Weighted cluster bounds for the Hubbard model on the square-hexagon-dodecagon lattice at n = 1/4

Spin-½ electrons move on an infinite two-dimensional lattice with sites A, B, C, D, E, F, G, L, M, O, Q and R in each cell. Each cell's bonds, with the far end's cell offset in brackets, are of three types:
  α: A–B, C–D, E–F, G–L, M–O, Q–R
  β: A–R, B–C, D–E, F–G, L–M, O–Q
  γ: A–F(1,0), R–G(1,0), B–M(0,1), C–L(0,1), O–E(1,−1), Q–D(1,−1)
Each site has three bonds.

  H = −Σ_bonds t T_ij + Σ_sites U d_i,

with T_ij = Σ_σ (c†_iσ c_jσ + h.c.), n_i = n_i↑ + n_i↓ and d_i = n_i↑ n_i↓. Here t = 1 and U = 10. There are n = 1/4 electrons per site, or 3 per cell, and e is the ground-state energy per site. How well do clusters of 2 to 8 sites, and stars, bound e from below?

Bounds are rounded outwards (lower ones down, upper ones up), and levels are rounded down unless marked “about”; a tiny safety margin can shift even round values. Unless stated otherwise, gaps and percentages come from the printed numbers.

Single bonds. Sharing each site's terms equally among its bonds writes H − μ Σ n_i, with μ = −3, as a sum of two-site operators h.
  α, 6 per cell: h = −T_12 + (10/3)(d_1 + d_2) + (n_1 + n_2). With N = 0 to 4 electrons the lowest levels are 0, 0, 11/3 − (1/3)√61 ≥ 1.0632, 16/3 and 32/3.
  β, 6 per cell: the same h as α.
  γ, 6 per cell: the same h as α.
A cell has ⟨Σ n_i⟩ = 3, so e ≥ [6 × (0) + 6 × (0) + 6 × (0) − 3 × 3]/12 = −0.7500.

Stars. Give each site its own terms, with μ = −1.5, and half of each of its bonds. Its neighbours then enter through a single orbital 2, with hopping ½√(Σt²).
  Σt² = 3 × 1², so h = −√0.75 T_12 + 10 d_1 + 1.5 n_1, with lowest levels 0, 0.75 − 0.25√21 ≥ −0.3957, −0.7131, 7.25 − 0.25√541 ≥ 1.4351 and 13 for N = 0 to 4.
So e ≥ [12 × (−0.7131) − 1.5 × 3]/12 = −1.0881.

Upper bounds come from trial states. Uncorrelated sites, filled at random so as to minimize just the on-site terms, have energy 0. A Hartree–Fock state (local spins up to 0.12, a net spin of 0.12 per site) gives e ≤ −0.5766. Separate strips holding 17/18 of the bonds, in matrix-product states of bond dimension 120, give e ≤ −0.5936. A gap is the distance from a lower bound to −0.5936, relative to the energy 0.5936 gained over the uncorrelated sites.

Anderson's clusters. Averaging a ground state over the lattice's symmetries keeps its energy and gives equivalent terms equal means. All sites are equivalent. So if a cluster operator h has the same total coefficient, for each type of term, as one cell of H − μ Σ n_i, then 12e − 3μ = ⟨h⟩, which is at least the lowest level λ of h over all sectors of particle number and Sᶻ. Each bound has its own best μ, and a cluster's means refer to a mixture of the lowest states of h with the right density. Several clusters (I, II, …) may share h, and then their λ add. In equal sharing, each of them counts once for every symmetric copy that it has per cell. The table gives the lower bound on e when each total is shared equally, and when the shares are optimized. Sites are named by position, so B10 is site B of cell (1,0).
row | sites | shape | bonds | largest sector | equal weights | optimized | gap | seconds
(a) | A00 R00 F10; A00 B00 M01 | path; path | 1β 1γ; 1α 1γ | 9 | −0.8386 | −0.7501 | 26% | 0.1
(b) | A00 B00 C00 M01 | star | 1α 1β 1γ | 36 | −0.8661 | −0.7501 | 26% | <0.1
(c) | A00 B00 C00 L01 M01 | 4-ring, one dangling site | 1α 2β 2γ | 100 | −0.7609 | −0.7119 | 20% | 0.1
(d) | A00 B00 C00 L01 M01 O01 | 4-ring, two dangling sites | 2α 2β 2γ | 400 | −0.7643 | −0.6973 | 17% | 0.3
(e) | A00 B00 C00 M01 O01 E10 F10 | 6-ring, one dangling site | 3α 1β 3γ | 1225 | −0.8047 | −0.7039 | 19% | 2
(f) | A00 B00 C00 D00 G01 L01 M01 | 4-ring, three dangling sites | 3α 2β 2γ | 1225 | −0.8322 | −0.6930 | 17% | 2
(g) | A00 B00 C00 L01 M01 O01 E10 F10 | 4-ring, 6-ring | 3α 2β 4γ | 4900 | −0.7412 | −0.6950 | 17% | 10
(h) | A00 B00 C00 D00 G01 L01 M01 O01 | 4-ring, four dangling sites | 4α 2β 2γ | 4900 | −0.9149 | −0.6916 | 17% | 4
With equal weights (b), (d), (e), (f) and (h) each lose to some smaller cluster. Optimized, (c) with 5 sites beats every equal-weight row. At equal size, optimized (h) beats (g) despite having fewer bonds.

Number the sites as listed, from 1. Row (c) has bonds α 12, β 23 45, γ 25 34. Its optimized weights, at μ = −2.22, round to
  h = −6 T_12 − 3.72 T_23 − 2.28 T_45 − 3.72 T_25 − 2.28 T_34 + 13.74 d_1 + 41.65 d_2 + 23.32 d_3 + 17.97 d_4 + 23.32 d_5 + 4.46 n_1 + 10.98 n_2 + 4.11 n_3 + 2.98 n_4 + 4.11 n_5.
With 0, 1, 2, … electrons the lowest levels are about 0.00, −1.881, −1.884, 1.79, 7.81, 17.33, 37.65, 60.04, 86.47, 118.63, 173.28. The proved minimum gives e ≥ [−1.8841 − 2.22 × 3]/12 ≥ −0.7121. A separate certificate, not shown, has less rounded coefficients, and its own minimum over all particle numbers gives −0.7119.

Row (d) has bonds α 12 56, β 23 45, γ 25 34. Its optimized weights, at μ = −2.33, round to
  h = −6(T_12 + T_56)/2 − 6(T_23 + T_45)/2 − 4.54 T_25 − 1.46 T_34 + 17.94(d_1 + d_6)/2 + 71.27(d_2 + d_5)/2 + 30.79(d_3 + d_4)/2 + 4.43(n_1 + n_6)/2 + 16.89(n_2 + n_5)/2 + 6.64(n_3 + n_4)/2.
The levels are about 0.00, −1.379, −1.375, 0.65, 3.91, 10.15, 18.03, 30.47, 44.62, 63.91, 84.31, 126.75, 175.92. The proved minimum gives e ≥ [−1.3786 − 2.33 × 3]/12 ≥ −0.6974. A separate certificate with less rounded coefficients gives −0.6973.

Row (h) has bonds α 12 34 56 78, β 23 67, γ 27 36. In its certificate, at μ = −2, h is the sum over rows of the coefficient times the average of the operators.
operators | equal share | mean at equal shares (uncertified) | optimized coefficient, rounded
d_i, total 120:
  d_1, d_4, d_5, d_8 | 1/2 | 0.00004 | 17.48
  d_2, d_3, d_6, d_7 | 1/2 | 0.01 | 102.52
n_i, total 24:
  n_1, n_4, n_5, n_8 | 1/2 | 0.04 | 2.28
  n_2, n_3, n_6, n_7 | 1/2 | 0.46 | 21.72
The terms that leave no choice add −6(T_12 + T_34 + T_56 + T_78)/4 − 6(T_23 + T_67)/2 − 6(T_27 + T_36)/2.
The levels are about 0.00, −1.60, −2.299, −1.91, −1.55, −0.54, 1.89, 5.89, 10.03, 15.42, 21.07, 30.28, 39.65, 67.70, 96.16, 130.87, 168.00. The proved minimum gives e ≥ [−2.2990 − 2 × 3]/12 ≥ −0.6916. Equal weights let ⟨n_2⟩ exceed ⟨n_1⟩ by 0.42, and the optimum brings both to about 0.25.

Reweighting (h) gains 0.2233, or 69% of its gap at equal weights. By the unrounded bounds of separate runs, reweighting only n_i gives 97% of that gain and only d_i gives 23%.

The gap 0.0980 of (h) splits among the terms of H by the difference of their uncertified means:
term | coefficient per site | mean in the bound | in the best trial state | part of the gap
T_ij on α bonds | −0.5 | 0.47460 | 0.33281 | 0.071
T_ij on β bonds | −0.5 | 0.47474 | 0.42673 | 0.024
T_ij on γ bonds | −0.5 | 0.47474 | 0.45757 | 0.009
d_i | 10 | 0.00204 | 0.00149 | −0.006

Result: −0.6916 ≤ e ≤ −0.5936, a gap of 17%. The lower bound comes from row (h), as worked above. The best mean-field energy found, −0.5766, is too high by 0.0170 to 0.1150.